The Ising ferromagnet in a field on a three-dimensional net with coordination 3, 4 and 5, from its Lee–Yang zeros

The infinite net has sites A to E in each cell (r₁,r₂,r₃). The bonds are A–B, A–C(0,−1,0), A–D, A–D(0,0,−1), B–E, B–E(0,0,−1), C–D(−1,0,0), C–E, C–E(0,0,−1), D–E and their translates, where a bare letter means cell 0. Relative to all spins up, each bond of unlike spins has weight u = e^(−2βJ) = 1/2, and each down spin z = e^(−2βh) = 1/2. Bound p = lim (ln Z)/N per site.

Bounds, including that on the zeros' angle, are rounded outwards (lower ones down, upper ones up). Gaps come from the printed numbers.

By Lee and Yang all zeros lie at z = e^(iθ), so p is the mean of g(x) = ½ ln(1/4 + (1/2)x) over x = 2 − 2cos θ in [0, 4], and g's derivatives alternate in sign. The cluster expansion p = Σ bₖzᵏ gives cₖ = ⟨cos kθ⟩ = −k bₖ, and then ⟨x⟩ = 2 − 2c₁, ⟨x²⟩ = 6 − 8c₁ + 2c₂, and so on.

A cell has one site of coordination 3, three sites of coordination 4 and one site of coordination 5, ten bonds, no triangles and three four-rings. Expanding the density of down spins on Weitz's tree of self-avoiding walks gives, per cell of five sites:
5b₁ = u³ + 3u⁴ + u⁵, so c₁ = −11/160
5b₂ = u⁵ + (11/2)u⁶ + 2u⁷ − (15/2)u⁸ − 3u⁹ − (1/2)u¹⁰, so c₂ = −199/5120
5b₃ = 4u⁷ + 14u⁸ + (1/3)u⁹ − 36u¹⁰ − 20u¹¹ + 19u¹² + 16u¹³ + 4u¹⁴ + (1/3)u¹⁵, so c₃ ≈ −0.02911
5b₄ = 2u⁸ + 14u⁹ + (77/2)u¹⁰ − 17u¹¹ − (661/4)u¹² − 90u¹³ + 197u¹⁴ + 178u¹⁵ − (167/4)u¹⁶ − 80u¹⁷ − (63/2)u¹⁸ − 5u¹⁹ − (1/4)u²⁰, so c₄ ≈ −0.02336
5b₅ = 2u⁹ + 15u¹⁰ + 48u¹¹ + 92u¹² − 137u¹³ − 716u¹⁴ − (1474/5)u¹⁵ + 1394u¹⁶ + 1282u¹⁷ − 869u¹⁸ − 1344u¹⁹ − (737/5)u²⁰ + 389u²¹ + 226u²² + 55u²³ + 6u²⁴ + (1/5)u²⁵, so c₅ ≈ −0.02031
5b₆ = u⁹ + 14u¹¹ + 78u¹² + 157u¹³ + 127u¹⁴ − (2492/3)u¹⁵ − 2881u¹⁶ − 450u¹⁷ + (50705/6)u¹⁸ + 7328u¹⁹ − 9106u²⁰ − (40201/3)u²¹ + 1611u²² + 9202u²³ + (6677/2)u²⁴ − 1496u²⁵ − 1531u²⁶ − 518u²⁷ − 88u²⁸ − 7u²⁹ − (1/6)u³⁰, so c₆ ≈ −0.01770
The next cₖ are about −0.0156, −0.0141, −0.0129, −0.0117, −0.0108.

For k = 0, 1, …, the moments mₖ = ⟨xᵏ⟩ begin 1, 171/80, 16569/2560, 1773921/81920, then about 75.9424, 273.740. The means of (4 − x)xᵏ begin 149/80, 5319/2560, 346911/81920, then about 10.6748, 30.0298. These means, and the rules and series below, use the unrounded cₖ.

A Gauss, Radau or Lobatto rule replaces the spectrum by a few weighted nodes with the same moments up to order K, fixing none, one or both ends of x's range as nodes. The others are the roots of a polynomial that is orthogonal under the weight which vanishes at those ends. The rule integrates a Hermite interpolant of g, whose remainder has one sign, so rules with a node at 0 give lower bounds and the others upper bounds.
K = 1: Lobatto gives (149/320) g(0) + (171/320) g(4) ≈ −0.32275 + 0.21667, so p ≥ −0.107.
   Gauss gives g(171/80), so p ≤ 0.139.
K = 2: Radau gives 0.2941 g(0) + 0.7059 g(1841/608) ≈ −0.204 + 0.200, so p ≥ −0.004.
   Radau gives 0.6457 g(1.116) + 0.3543 g(4) ≈ −0.069 + 0.144, so p ≤ 0.075.
K = 3: Lobatto gives 0.2108 g(0) + 0.5196 g(2.038) + 0.2696 g(4) ≈ −0.146 + 0.062 + 0.109, so p ≥ 0.025.
   Gauss, from the roots of 2078976x² − 8541352x + 4801455, gives 0.4699 g(0.6721) + 0.53013 g(3.4364) ≈ −0.1255 + 0.1795, so p ≤ 0.054.
K = 4: Radau, from the roots of x² − 5.0444x + 5.1436, gives 0.16203 g(0) + 0.40812 g(1.4186) + 0.42985 g(3.626) ≈ −0.1123 − 0.0085 + 0.1556, so p ≥ 0.034.
   Radau, from the roots of x² − 3.1043x + 1.1893, gives 0.3658 g(0.4477) + 0.41918 g(2.6566) + 0.2150 g(4) ≈ −0.1366 + 0.0956 + 0.0872, so p ≤ 0.047.

Gaps are relative to the last row's midpoint, p ≈ 0.0410, and K = 9 is skipped.
K | p ≥ | p ≤ | gap/p
5 | 0.0384 | 0.0433 | 12%
6 | 0.0399 | 0.0420 | 5.1%
7 | 0.04054 | 0.04143 | 2.2%
8 | 0.04080 | 0.04120 | 0.98%
10 | 0.040971 | 0.041051 | 0.20%
11 | 0.040994 | 0.041031 | 0.090%
These rules and 11 exact moments took 10 s. Up to K = 2 the lower rules don't beat the trivial p ≥ 0. The cluster expansion begins with about 0.034375 + 0.0048584 + 0.0012128 + 0.00036502 ≈ 0.04081. Over a range of z, until the bounds grow wide, K = 8 gives:
z | p ≥ | p ≤
1/10 | 0.007079 | 0.007080
1/4 | 0.018580 | 0.018582
1/2 | 0.04080 | 0.04120
3/4 | 0.062 | 0.077

The magnetization is M = ⟨(3/4)/(1/4 + (1/2)x)⟩. That function's derivatives have the opposite signs, so the K = 11 rules swap sides and give 0.89894 ≤ M ≤ 0.89981. The lowest node of the upper rule for p, x = 0.0880, proves that zeros come within 0.298 radians of z = 1.